Weighted cluster bounds for the t–Jz model on the simple hexagonal lattice at n = 1/3

Spin-½ electrons move on an infinite three-dimensional lattice, and the operators c are projected so that no site is doubly occupied. The bond vectors, in the lattice basis, are of two types:
  α: (1,0,0), (0,1,0), (1,1,0), with t = −1, Jz = 0.4
  β (between layers): (0,0,1), with t = −0.25, Jz = 0.03
Each site has eight bonds.

  H = Σ_bonds [−t T_ij + Jz(Sᶻ_i Sᶻ_j − (1/4) n_i n_j)],

with T_ij = Σ_σ (c†_iσ c_jσ + h.c.), n_i = n_i↑ + n_i↓ and S_i the spin at i. There are n = 1/3 electrons per site, with any magnetization, and e is the ground-state energy per site. How well do clusters of 2 to 10 sites bound e from below?

Bounds are rounded outwards (lower ones down, upper ones up), and a tiny safety margin can shift even round values. Unless stated otherwise, gaps and percentages come from the printed numbers.

Single bonds. Sharing each site's terms equally among its bonds writes H − μ Σ n_i, with μ = −8, as a sum of two-site operators h.
  α, 3 per cell: h = T_12 + 0.4 Sᶻ_1 Sᶻ_2 − 0.1 n_1 n_2 + (n_1 + n_2). With N = 0 to 2 electrons the lowest levels are 0, 0 and 1.8.
  β, 1 per cell: h = 0.25 T_12 + 0.03 Sᶻ_1 Sᶻ_2 − 0.0075 n_1 n_2 + (n_1 + n_2). The levels are 0, 0.75 and 1.985.
A cell has ⟨Σ n_i⟩ = 1/3, so e ≥ 3 × (0) + 0 − 8 × 1/3 ≥ −2.6667.

Upper bounds come from trial states. Uncorrelated sites, filled at random, have energy −41/1200. A Fermi sea with one fixed spin direction on each site (a net spin of 0.17 per site) gives e ≤ −0.8102. Separate rods holding 7/12 of the bonds, in matrix-product states of bond dimension 50, give e ≤ −0.7062. A gap is the distance from a lower bound to −0.8102, relative to the energy −41/1200 + 0.8102 ≈ 0.7760 gained over the uncorrelated sites.

Anderson's clusters. Averaging a ground state over the lattice's symmetries keeps its energy and gives equivalent terms equal means. So if a cluster operator h has the same total coefficient, for each type of term, as one cell of H − μ Σ n_i, then e − (1/3)μ = ⟨h⟩, which is at least the lowest level λ of h over all sectors of particle number and Sᶻ. Each bound has its own best μ, and a cluster's means refer to a mixture of the lowest states of h with the right density. The table gives the lower bound on e when each total is shared equally, and when the shares are optimized. Sites are named by position, so 100 is the site at (1,0,0).
row | sites | shape | bonds | largest sector | equal weights | optimized | gap | seconds
(a) | 000 001 010 | path | 1α 1β | 6 | −3.0104 | −2.1667 | 175% | <0.1
(b) | 000 001 010 110 | triangle, one dangling site | 3α 1β | 12 | −1.4894 | −1.2313 | 54% | <0.1
(c) | 000 001 010 100 110 | two triangles, one dangling site | 5α 1β | 30 | −1.4561 | −1.2185 | 53% | <0.1
(d) | 001 010 011 021 111 121 | three triangles, one dangling site | 7α 1β | 90 | −1.4486 | −1.2167 | 52% | 0.2
(e) | 001 011 101 110 111 121 211 | four triangles, one dangling site | 9α 1β | 210 | −1.3536 | −1.1582 | 45% | 0.5
(f) | 001 011 101 110 111 121 211 221 | six triangles, one dangling site | 12α 1β | 560 | −1.2616 | −1.0867 | 36% | 0.8
(g) | 001 011 021 101 110 111 121 211 221 | seven triangles, one dangling site | 14α 1β | 1680 | −1.2335 | −1.0684 | 33% | 4
(h) | 001 011 101 110 111 112 121 211 221 | six triangles, two dangling sites | 12α 2β | 1680 | −1.3306 | −1.0620 | 32% | 4
(i) | 001 011 021 101 110 111 121 211 221 231 | eight triangles, one dangling site | 16α 1β | 4200 | −1.2158 | −1.0576 | 32% | 17
(j) | 001 011 021 101 110 111 112 121 211 221 | seven triangles, two dangling sites | 14α 2β | 4200 | −1.2781 | −1.0423 | 30% | 12
With equal weights (h) and (j) each lose to some smaller cluster. Optimized, (e) with 7 sites beats every equal-weight row. At equal size, optimized (h) beats (g) and (j) beats (i) despite having fewer bonds.

Number the sites as listed, from 1. Row (a) has bonds α 13, β 12. Its optimized weights, at μ = −5.43, round to
  h = 3 T_13 + 0.25 T_12 + 1.2 Sᶻ_1 Sᶻ_3 + 0.03 Sᶻ_1 Sᶻ_2 − 0.3 n_1 n_3 − 0.0075 n_1 n_2 + 2.89 n_1 − 0.11 n_2 + 2.65 n_3.
With 0, 1, 2, … electrons the lowest levels are about 0.00, −0.357, −0.356, 4.81. The proved minimum gives e ≥ −0.3567 − 5.43 × 1/3 = −2.1667.

Row (c) has bonds α 13 14 15 35 45, β 12. Its optimized weights, at μ = −3.66, round to
  h = 1.05(T_13 + T_14)/2 + 0.97 T_15 + 0.98(T_35 + T_45)/2 + 0.25 T_12 + 0.51(Sᶻ_1 Sᶻ_3 + Sᶻ_1 Sᶻ_4)/2 + 0.24 Sᶻ_1 Sᶻ_5 + 0.45(Sᶻ_3 Sᶻ_5 + Sᶻ_4 Sᶻ_5)/2 + 0.03 Sᶻ_1 Sᶻ_2 − 0.18(n_1 n_3 + n_1 n_4)/2 − 0.09 n_1 n_5 − 0.03(n_3 n_5 + n_4 n_5)/2 − 0.0075 n_1 n_2 + 1.34 n_1 + 0.22 n_2 + 1.05(n_3 + n_4)/2 + 1.05 n_5.
The levels are about 0.000, 0.001, 0.002, 0.34, 0.82, 3.16. The proved minimum gives e ≥ −0.0001 − 3.66 × 1/3 = −1.2201. A separate certificate, not shown, has less rounded coefficients, and its own minimum over all particle numbers gives −1.2185.

Row (d) has bonds α 13 15 34 35 36 46 56, β 23. Its optimized weights, at μ = −2.39, round to
  h = 0.77(T_13 + T_34)/2 + 0.56(T_15 + T_46)/2 + 1.37(T_35 + T_36)/2 + 0.3 T_56 + 0.25 T_23 + 0.45(Sᶻ_1 Sᶻ_3 + Sᶻ_3 Sᶻ_4)/2 + 0.28(Sᶻ_1 Sᶻ_5 + Sᶻ_4 Sᶻ_6)/2 + 0.32(Sᶻ_3 Sᶻ_5 + Sᶻ_3 Sᶻ_6)/2 + 0.15 Sᶻ_5 Sᶻ_6 + 0.03 Sᶻ_2 Sᶻ_3 − 0.19(n_1 n_3 + n_3 n_4)/2 + 0.07(n_1 n_5 + n_4 n_6)/2 − 0.22(n_3 n_5 + n_3 n_6)/2 + 0.04 n_5 n_6 − 0.0075 n_2 n_3 + 0.35(n_1 + n_4)/2 − 0.06 n_2 + 1.15 n_3 + 0.95(n_5 + n_6)/2.
The levels are about 0.00, −0.27, −0.420, −0.410, −0.31, 0.11, 1.92. The proved minimum gives e ≥ −0.4201 − 2.39 × 1/3 ≥ −1.2168. A separate certificate with less rounded coefficients gives −1.2167.

Row (h) has bonds α 12 13 15 25 27 35 38 57 58 59 79 89, β 45 56. In its certificate, at μ = −2.16, h is the sum over rows of the coefficient times the average of the operators.
operators | equal share | mean at equal shares (uncertified) | optimized coefficient, rounded
T_ij on α bonds, total 3:
  T_12, T_13, T_27, T_38, T_79, T_89 | 1/2 | −0.50 | 0.95
  T_15, T_25, T_35, T_57, T_58, T_59 | 1/2 | −0.30 | 2.05
Sᶻ_i Sᶻ_j on α bonds, total 1.2:
  Sᶻ_1 Sᶻ_2, Sᶻ_1 Sᶻ_3, Sᶻ_2 Sᶻ_7, Sᶻ_3 Sᶻ_8, Sᶻ_7 Sᶻ_9, Sᶻ_8 Sᶻ_9 | 1/2 | −0.004 | 0.61
  Sᶻ_1 Sᶻ_5, Sᶻ_2 Sᶻ_5, Sᶻ_3 Sᶻ_5, Sᶻ_5 Sᶻ_7, Sᶻ_5 Sᶻ_8, Sᶻ_5 Sᶻ_9 | 1/2 | −0.00001 | 0.59
n_i n_j on α bonds, total −0.3:
  n_1 n_2, n_1 n_3, n_2 n_7, n_3 n_8, n_7 n_9, n_8 n_9 | 1/2 | 0.07 | 0.12
  n_1 n_5, n_2 n_5, n_3 n_5, n_5 n_7, n_5 n_8, n_5 n_9 | 1/2 | 0.22 | −0.42
n_i, total 2.16:
  n_1, n_2, n_3, n_7, n_8, n_9 | 2/3 | 0.37 | 1.1
  n_4, n_6 | 2/9 | 0.05 | 0.05
  n_5 | 1/9 | 0.66 | 1.01
The terms that leave no choice add 0.25(T_45 + T_56)/2 + 0.03(Sᶻ_4 Sᶻ_5 + Sᶻ_5 Sᶻ_6)/2 − 0.0075(n_4 n_5 + n_5 n_6)/2.
The levels are about 0.00, −0.18, −0.343, −0.342, −0.341, −0.296, −0.24, 0.04, 0.40, 1.69. The proved minimum gives e ≥ −0.3431 − 2.16 × 1/3 = −1.0631. A separate certificate with less rounded coefficients gives −1.0620. Equal weights let ⟨n_5⟩ exceed ⟨n_4⟩ by 0.61, and the optimum brings both to about 0.33.

Reweighting (h) gains 0.2686, or 52% of its gap at equal weights. By the unrounded bounds of separate runs, reweighting only n_i gives 60% of that gain, only n_i n_j gives 33%, only T_ij gives 23% and only Sᶻ_i Sᶻ_j gives 2%. Reweighting all but n_i gives 33%, all but n_i n_j gives over 99%, all but T_ij gives 80% and all but Sᶻ_i Sᶻ_j gives over 99%.

The gap 0.2518 of (h) splits among the terms of H by the difference of their uncertified means:
term | coefficient per site | mean in the bound | in the best trial state | part of the gap
T_ij on α bonds | 3 | −0.3046 | −0.2493 | 0.166
T_ij on β bonds | 0.25 | −0.4486 | −0.1317 | 0.079
Sᶻ_i Sᶻ_j on α bonds | 1.2 | −0.0074 | 0.0000 | 0.009
Three smaller terms, not listed, make up −0.002.

Result: −1.0423 ≤ e ≤ −0.8102, a gap of 30%. The lower bound comes from row (j), by a separate certificate that is not shown.